A moment hierarchy for spins 5/2 on a 10-site fragment of the face-centred cubic lattice

All 10 sites have spin s = 5/2. H = Σ J Sᵢ·Sⱼ over 15 bonds:
J = 1 on 1–2, 2–5, 2–6, 2–7, 3–5, 3–8, 4–6, 4–10, 5–7, 5–8, 5–9, 6–7, 6–9, 6–10, 7–9
It has 6.0×10⁷ states and 8 site symmetries. Enclose its ground-state energy E₀.

Bounds, including those in the coupled state's steps, are rounded outwards (lower ones down, upper ones up). Gaps and percentages come from the printed bounds.

Luttinger–Tisza. As a matrix, J + diag(μ) ⪰ 0 for μ = 1 on {1,3,4,7,8,10}, 3 on {2,5,6} and 2 on {9}. Then H + ½Σ μSᵢ² is a sum of squares, and E₀ ≥ −½Σ μ s(s+1) = −½(6×1×8.75 + 3×3×8.75 + 2×8.75) ≥ −74.375. With s² instead, unentangled states have ⟨H⟩ ≥ −53.125.

Or split H into solvable pieces and their symmetry images, and add up the minima. S(A) sums the spins on the sites A:
  0.5 S₂·S(1,5) ≥ −0.5×(5/2)×(5 + 1) = −7.5; likewise S₂·S(1,6)
  0.25 S(2,5,7)² ≥ 0.25×(1/2)×(3/2) = 0.1875; likewise S(2,6,7)²
  0.5 S(3,5,8)² ≥ 0.5×(1/2)×(3/2) = 0.375; likewise S(4,6,10)²
  0.25 S(5,7,9)² ≥ 0.25×(1/2)×(3/2) = 0.1875; likewise S(6,7,9)²
  0.5 S₉·S(5,6) ≥ −0.5×(5/2)×(5 + 1) = −7.5
Pairs in several pieces get their full J: 2×0.5 = 1 on 1–2, 2–5, 2–7, 5–7, 5–9, 7–9 (and pairs equivalent by symmetry). Subtract the squares' s(s+1) terms, 6×8.75 = 52.5. So E₀ ≥ −2×7.5 + 2×0.1875 + 2×0.375 + 2×0.1875 − 7.5 − 52.5 = −73.5. Luttinger–Tisza's optimum would make 0.5 S₂·S(1,5) ≈ −8.20, below its minimum.

From above, couple spins of sizes a and b to c (a ⊗ b → c), step by step. In a coupled state Sᵢ acts as gᵢS(A) (projection theorem), with g = 1 at first. Joining A to B adds the energy K times the product S(A)·S(B), where K = Σ J gᵢgⱼ over the bonds between them:
  Align S(1,6) to 5: g = 1/2.
  Align S(2,9) to 5: g = 1/2.
  S₃ with S₈, 5/2 ⊗ 5/2 → 2: product (6 − 8.75 − 8.75)/2 = −5.75, K = 1, energy −5.75; g scales by 1/2 and 1/2.
  S₄ with S₁₀, 5/2 ⊗ 5/2 → 2: product (6 − 8.75 − 8.75)/2 = −5.75, K = 1, energy −5.75; g scales by 1/2 and 1/2.
  S(2,9) with S₇, 5 ⊗ 5/2 → 9/2: product (24.75 − 30 − 8.75)/2 = −7, K = 2×1×(1/2) = 1, energy −7; g scales by (30 − 7)/24.75 = 92/99 and 7/99.
  S(2,7,9) with S(3,8), 9/2 ⊗ 2 → 13/2: product (48.75 − 24.75 − 6)/2 = 9, K = 0, energy 0; g scales by (24.75 + 9)/48.75 = 9/13 and 4/13.
  S(2,3,7,8,9) with S₅, 13/2 ⊗ 5/2 → 4: product (20 − 48.75 − 8.75)/2 = −18.75, K = 2×1×(46/143) + 2×1×(2/13) + 1×(7/143) = 1, energy −18.75; g scales by (48.75 − 18.75)/20 = 3/2 and −1/2.
  S(2,3,5,7,8,9) with S(4,10), 4 ⊗ 2 → 6: product (42 − 20 − 6)/2 = 8, K = 0, energy 0; g scales by (20 + 8)/42 = 2/3 and 1/3.
  S(1,6) with S(2,3,4,5,7,8,9,10), 5 ⊗ 6 → 1: product (2 − 30 − 42)/2 = −35, K = 3×1×(46/143)×(1/2) + 2×1×(1/6)×(1/2) + 1×(7/143)×(1/2) = 289/429, energy < −23.578.
So E₀ ≤ −2×5.75 − 7 − 18.75 − 23.578 = −60.828, with S = 1.

Matrix-product states of spin 2 keeping 10, 30, 100 and 125 multiplets (3 s) certify E₀ ≤ −62.198, −62.521, −62.530 and −62.530. From below, minimize ⟨H⟩ over moments that obey ⟨O†O⟩ ≥ 0 for O in a growing span of operators, and two commutator conditions that any ground state meets. Quadratics are Sᵢ·Sⱼ, Sᵢ×Sⱼ and the symmetric traceless tensors SᵢᵃSⱼᵇ (also with i = j). Gaps are relative to the best trial energy, −62.530:
  the identity and the 10 spins, which is Luttinger–Tisza with the best μ (19 moments, <0.1 s): E₀ ≥ −74.375, gap 19%
  + quadratics on the 15 bonds (153 moments, <0.1 s): E₀ ≥ −63.449, gap 1.5%
  + quadratics on 32 pairs within distance 2 (278 moments, 0.2 s): E₀ ≥ −63.060, gap 0.85%
  + quadratics on all 45 pairs (304 moments, 0.2 s): E₀ ≥ −62.970, gap 0.70%
  + ⟨[H, Sᵢ·Sⱼ×Sₖ]⟩ = 0 (304 moments, 0.1 s): E₀ ≥ −62.956, gap 0.68%
  + ⟨[O†, [H, O]]⟩ ≥ 0 (304 moments, 0.4 s): E₀ ≥ −62.905, gap 0.60%
  + Sᵢ(Sⱼ·Sₖ) and Sᵢ·Sⱼ×Sₖ on connected sites (1151 moments, 1 s): E₀ ≥ −62.594, gap 0.10%
So −6.2594 ≤ E₀/10 ≤ −6.2530. Entanglement gains at least −53.125 + 62.53 = 9.405, and the enclosure's width, 0.064, is 0.68% of that.

The quadratics gain 11.405 in reaching −62.970. That bound falls to −64.403 (13% of the gain lost) without Sᵢ·Sⱼ, falls to −72.185 (81% of the gain lost) without Sᵢ×Sⱼ and falls to −62.997 (under 1% of the gain lost) without the tensors.

Uncertified mean ⟨Sᵢ·Sⱼ⟩ in the last relaxation (trial state in brackets), for 24 of the 45 pairs:
  distance 1: −7.45 (−7.48) on 1–2, −5.66 (−5.66) on 2 pairs like 2–5, −2.37 (−2.18) on 2–7, −3.00 (−2.97) on 4 pairs like 3–5, −5.71 (−5.75) on 2 pairs like 3–8, −1.72 (−1.89) on 2 pairs like 5–7, −5.83 (−5.91) on 2 pairs like 5–9
  distance 2: 5.38 (5.29) on 2 pairs like 1–5
  distance 3: −2.41 (−2.33) on 4 pairs like 1–3
  distance 4: 0.95 (0.93) on 4 pairs like 3–4
The pieces' gap of 18% arises as the trial state's unrounded correlations give 0.5 S₂·S(1,5) ≈ −6.57 against −7.5, 0.25 S(2,5,7)² ≈ 1.7 against 0.1875, 0.5 S(3,5,8)² ≈ 1.4 against 0.375, 0.25 S(5,7,9)² ≈ 1.4 against 0.1875 and 0.5 S₉·S(5,6) ≈ −5.9 against −7.5.

With ⟨H⟩ at most the trial energy, quadratics and commutators certify that in any ground state ⟨Sᵢ·Sⱼ⟩, averaged over the 2 pairs like 5–7, is in [−3.43, 0.42], which leaves its sign open. Likewise 0.8 ≤ S(S+1) ≤ 17.5, so the total spin is between 1 and 3.